Free energy of a spin-1 Heisenberg cluster of six sites

Quantum spins a, b, c, d, e, f of size 1 have H = ΣJ S·S′ = a·c + a·f + b·d + b·e + c·d + d·e + d·f. With ħ and Boltzmann's constant 1, bound F = −T ln Z at T = 2.

Bounds are rounded outwards (lower ones down, upper ones up), and the gaps between them come from the printed numbers.

There are 3⁶ = 729 states. With X = S(S + 1) = 2, the means mₙ of Hⁿ over them are m₁ = 0, m₂ = ΣJ²XX′/3 = (7×2²)/3 = 28/3 and, with one triangle, bde, m₃ = (2/3)ΣΠ(JX) − ΣJ³XX′/6 = (2/3)(8) − 28/6 = 2/3. Exact integer traces give the next ones as 232, −470/27, 224360/27, −30226/9.

Adding angular momenta, c·(a + d) ≥ −3, f·(a + d) ≥ −3 and (b·d + b·e + d·e) ≥ −3, so H ≥ −9. Parallel spins give the ceiling 7.

Z/729 is the mean over the spectrum of φ(x) = exp(−(1/2)x), whose derivatives alternate in sign. A Gauss, Radau or Lobatto rule replaces the spectrum by a few weighted nodes with the same first K moments. It fixes none, one or both of those two ends as nodes, and the others are the roots of an orthogonal polynomial. By Hermite's remainder it overestimates Z if it has a node at −9, and otherwise underestimates it.
K = 2: Radau gives (28/271) φ(−9) + (243/271) φ(28/27) ≈ 9.301 + 0.534, so F ≥ −17.756.
   Radau gives (21/25) φ(−4/3) + (4/25) φ(7) ≈ 1.636 + 0.005, so F ≤ −14.173.
K = 3: Lobatto gives 0.04928 φ(−9) + 0.84394 φ(−58/161) + 0.1068 φ(7) ≈ 4.436 + 1.011 + 0.003, so F ≥ −16.575.
   Gauss, from the roots of 42x² − 3x − 392, gives 0.5058 φ((3 − √65865)/84) + 0.4942 φ((3 + √65865)/84) ≈ 2.289 + 0.105, so F ≤ −14.929.
K = 4: Radau, from the roots of 3037x² − 6083x − 22262, gives 0.02184 φ(−9) + 0.6247 φ(−1.885) + 0.3535 φ(3.888) ≈ 1.966 + 1.603 + 0.051, so F ≥ −15.757.
   Radau, from the roots of 329x² + 889x − 1854, gives 0.31376 φ(−4.0825) + 0.62686 φ(1.380) + (365/6147) φ(7) ≈ 2.416 + 0.314 + 0.002, so F ≤ −15.193.
K = 5: Lobatto, from the roots of 377865x² + 300839x − 2388818, gives 0.01202 φ(−9) + 0.4390 φ(−2.944) + 0.5034 φ(2.148) + 0.04560 φ(7) ≈ 1.082 + 1.913 + 0.172 + 0.001, so F ≥ −15.490.
   Gauss, from the roots of x³ + 0.2776x² − 24.88x − 3.257, gives 0.1765 φ(−5.064) + 0.6251 φ(−0.1308) + 0.1984 φ(4.917) ≈ 2.220 + 0.667 + 0.017, so F ≤ −15.315.
K = 6: Radau, from the roots of x³ − 2.32316x² − 19.6678x + 15.8068, gives 0.007192 φ(−9) + 0.29099 φ(−3.8506) + 0.5616 φ(0.7580) + 0.14025 φ(5.4158) ≈ 0.6474 + 1.9954 + 0.3844 + 0.0094, so F ≥ −15.405.
   Radau, from the roots of x³ + 4.096974x² − 14.55640x − 24.78058, gives 0.099077 φ(−5.8595) + 0.5275271 φ(−1.356108) + 0.3395 φ(3.119) + 0.03387 φ(7) ≈ 1.8550 + 1.0392 + 0.0714 + 0.0010, so F ≤ −15.358.

Twenty traces took 0.3 s. Gaps are relative to −T ln 729 − F, which is 2.19 at the last row's midpoint, and K = 11 is skipped.
K | F ≥ | F ≤ | gap
6 | −15.405 | −15.358 | 2.1%
7 | −15.380 | −15.368 | 0.55%
8 | −15.3743 | −15.3720 | 0.11%
9 | −15.37300 | −15.37258 | 0.019%
10 | −15.372795 | −15.372722 | 0.0033%
12 | −15.3727462 | −15.3727445 | 7.8×10⁻⁵%
For the lower bound at K = 6, the bond-by-bond floor −14 gives −15.502, and the floor −8.01 from a certified diagonalization gives −15.393.

The susceptibility has χT = tr M²e^(−H/T)/Z, with M = ΣSᶻ. The same rules bound that trace, on the spectrum weighted by M², and it is divided by the opposite bound on Z. The mean of M² over all states is ΣX/3 = 4, that of M²H is (2/9)ΣJXX′ = 56/9, and higher powers of H give 1276/27, 1544/9, 12116/9, 512264/81. With K = 12:
T | F ≥ | F ≤ | χT ≥ | χT ≤
8 | −53.313 | −53.312 | 3.300 | 3.301
4 | −27.510 | −27.509 | 2.747 | 2.748
2 | −15.373 | −15.372 | 1.987 | 1.988
1 | −10.403 | −10.401 | 1.237 | 1.242
1/2 | −8.84 | −8.74 | 0.59 | 0.96